8 + 12 unequal charges on the sphere S² with the logarithmic repulsion −ln r

20 classical particles lie on the unit sphere in ℝ³: 8 of kind A with charge q = 1 and 12 of kind B with charge q = 2. A pair at chord distance r has the energy qq′ times −ln r. Enclose the lowest total energy E₀.

Bounds are rounded outwards (lower ones down, upper ones up). Unless stated otherwise, gaps come from the printed bounds.

With t = x·y = 1 − r²/2, two unit charges have f(t) = −½ ln(2 − 2t). The zonal polynomials of S² are P₁ = t, P₂ = (3t² − 1)/2, P₃ = (5t³ − 3t)/2, P₄ = (35t⁴ − 30t² + 3)/8, … By the addition theorem, Σ_ij z_i z_j P_k(t_ij) ≥ 0 for any weights z.

First take z = q. Then any h = Σ c_k P_k ≤ f with c₁, c₂, … ≥ 0 gives E₀ ≥ [1024c₀ − 56h(1)]/2, as Σq = 32 and Σq² = 56. That is the Delsarte–Yudin problem for M = 128/7 ≈ 18.286 equal particles. If their low multipoles vanished, a particle's partners would have Σ t^j = M⟨t^j⟩ − 1, with the uniform average ⟨t^j⟩, that is −1, 5.0952, −1, 2.6571, −1, 1.6122, … The best h of degree m touches f at the nodes t of their Gauss or Radau rule, with weights w, and proves 28 Σ w f. The table uses the unrounded t and w.
m | t (w) | f(t) | lower bound
1 | −0.058 (17.29) | −0.3747 | −181.4
2 | −1 (4.27), 0.251 (13.01) | −0.6931, −0.2018 | −156.5
3 | −0.610 (8.45), 0.470 (8.84) | −0.5847, −0.02916 | −145.53
4 | −1 (1.83), −0.356 (8.54), 0.561 (6.91) | −0.6931, −0.4990, 0.06516 | −142.31
5 | −0.807 (4.36), −0.130 (7.28), 0.614 (5.65) | −0.6424, −0.4078, 0.1299 | −141.043
6 | −1 (0.8), −0.689 (4.62), −0.054 (6.56), 0.627 (5.32) | −0.6931, −0.6088, −0.3729, 0.1460 | −140.847

A single h touches f at the same t for all pairs, whatever their charges. Instead give pairs of the kinds a and b their own h_ab = c_ab + Σ G_k[a, b] P_k ≤ f. If the matrices G_k are positive semidefinite, each multipole term T_k = ½ Σ_ij q_i q_j G_k[a_i, a_j] P_k(t_ij) is nonnegative, and E is a constant plus Σ_pairs qq′(f − h_ab) + Σ T_k. A certificate of degree 4, checked in interval arithmetic, is
h_AA = −0.23019 + 0.6652 P₁ + 0.2863 P₂ + 0.1372 P₃ + 0.0531 P₄
h_AB = −0.23212 + 0.6507 P₁ + 0.268 P₂ + 0.1165 P₃ + 0.0381 P₄
h_BB = −0.23558 + 0.6366 P₁ + 0.2509 P₂ + 0.0994 P₃ + 0.0275 P₄
The G_k pass an exact positivity test, with determinants 5.6×10⁻⁵, 8.7×10⁻⁶, 6.5×10⁻⁵, 8.6×10⁻⁶. The constant is qq′c_ab for each pair, less ½q² Σ_k G_k[a, a] for each particle:
E₀ ≥ 28 × (−0.23019) + 192 × (−0.23212) + 264 × (−0.23558) − 4 × 1.1418 − 24 × 1.0144 = −142.11828.

Semidefinite programs give the best certificates. The middle columns are the dual optimum's nearest shell with at least 0.05 partners, as t (partners), and are uncertified.
degree | A around A | A around B | B around B | lower bound | seconds
1 | −0.007 (7) | −0.041 (8) | −0.076 (11) | −181.4 | 0.06
2 | 0.323 (5.95) | 0.275 (5.77) | 0.225 (8.43) | −156.4 | 0.1
4 | 0.666 (4.32) | 0.594 (2.52) | 0.518 (4.91) | −142.11 | 0.2
5 | 0.742 (3.23) | 0.654 (2.01) | 0.56 (4.2) | −140.757 | 0.3
7 | 0.786 (1.89) | 0.679 (2.13) | 0.56 (3.93) | −140.442 | 0.4
12 | 0.783 (1.39) | 0.685 (2.3) | 0.572 (3.51) | −140.3741 | 0.7
20 | 0.784 (1.1) | 0.685 (2.45) | 0.571 (3.4) | −140.3735 | 0.99

The best of 800 numerical descents (point group C1) has its nearest pairs in these ranges (up to four in a row).
pairs | t (partners) | energy of all such pairs
A around A | 0.81 to 0.76 (1.75), 0.27 to 0.26 (0.5), 0.2 to 0.16 (0.75), −0.02 to −0.09 (1) | −6.73428
A around B | 0.73 to 0.64 (2.08), 0.25 to 0.07 (1.92), 0.01 to −0.04 (0.5), −0.15 to −0.32 (1.17) | −51.79489
B around B | 0.62 to 0.46 (3.67), 0.06 to −0.09 (2), −0.19 to −0.43 (2.5), −0.54 to −0.55 (0.67) | −81.77317
So −140.3735 ≤ E₀ ≤ −140.3023. Relative to the correlation energy (the 46.82 saved over random positions), the gap is 1.2% with a single h of degree 6, and with matrices 88% at degree 1, 34% at 2, 3.9% at 4, 0.97% at 5, 0.30% at 7, 0.15% at 12 and 0.15% at 20.

From unrounded values, the last gap comes from f − h on BB pairs (26%), T₇ (17%), f − h on AB pairs (11%), T₈ (10%) and other terms, each no larger (36% in all). In the degree-20 certificate, the top eigenvectors of G₁, G₂, …, times the charges, weight a B 1.94, 1.81, 1.62, 1.35, 1.02, 0.59, 0.03 times as much as an A, against the charge ratio 2.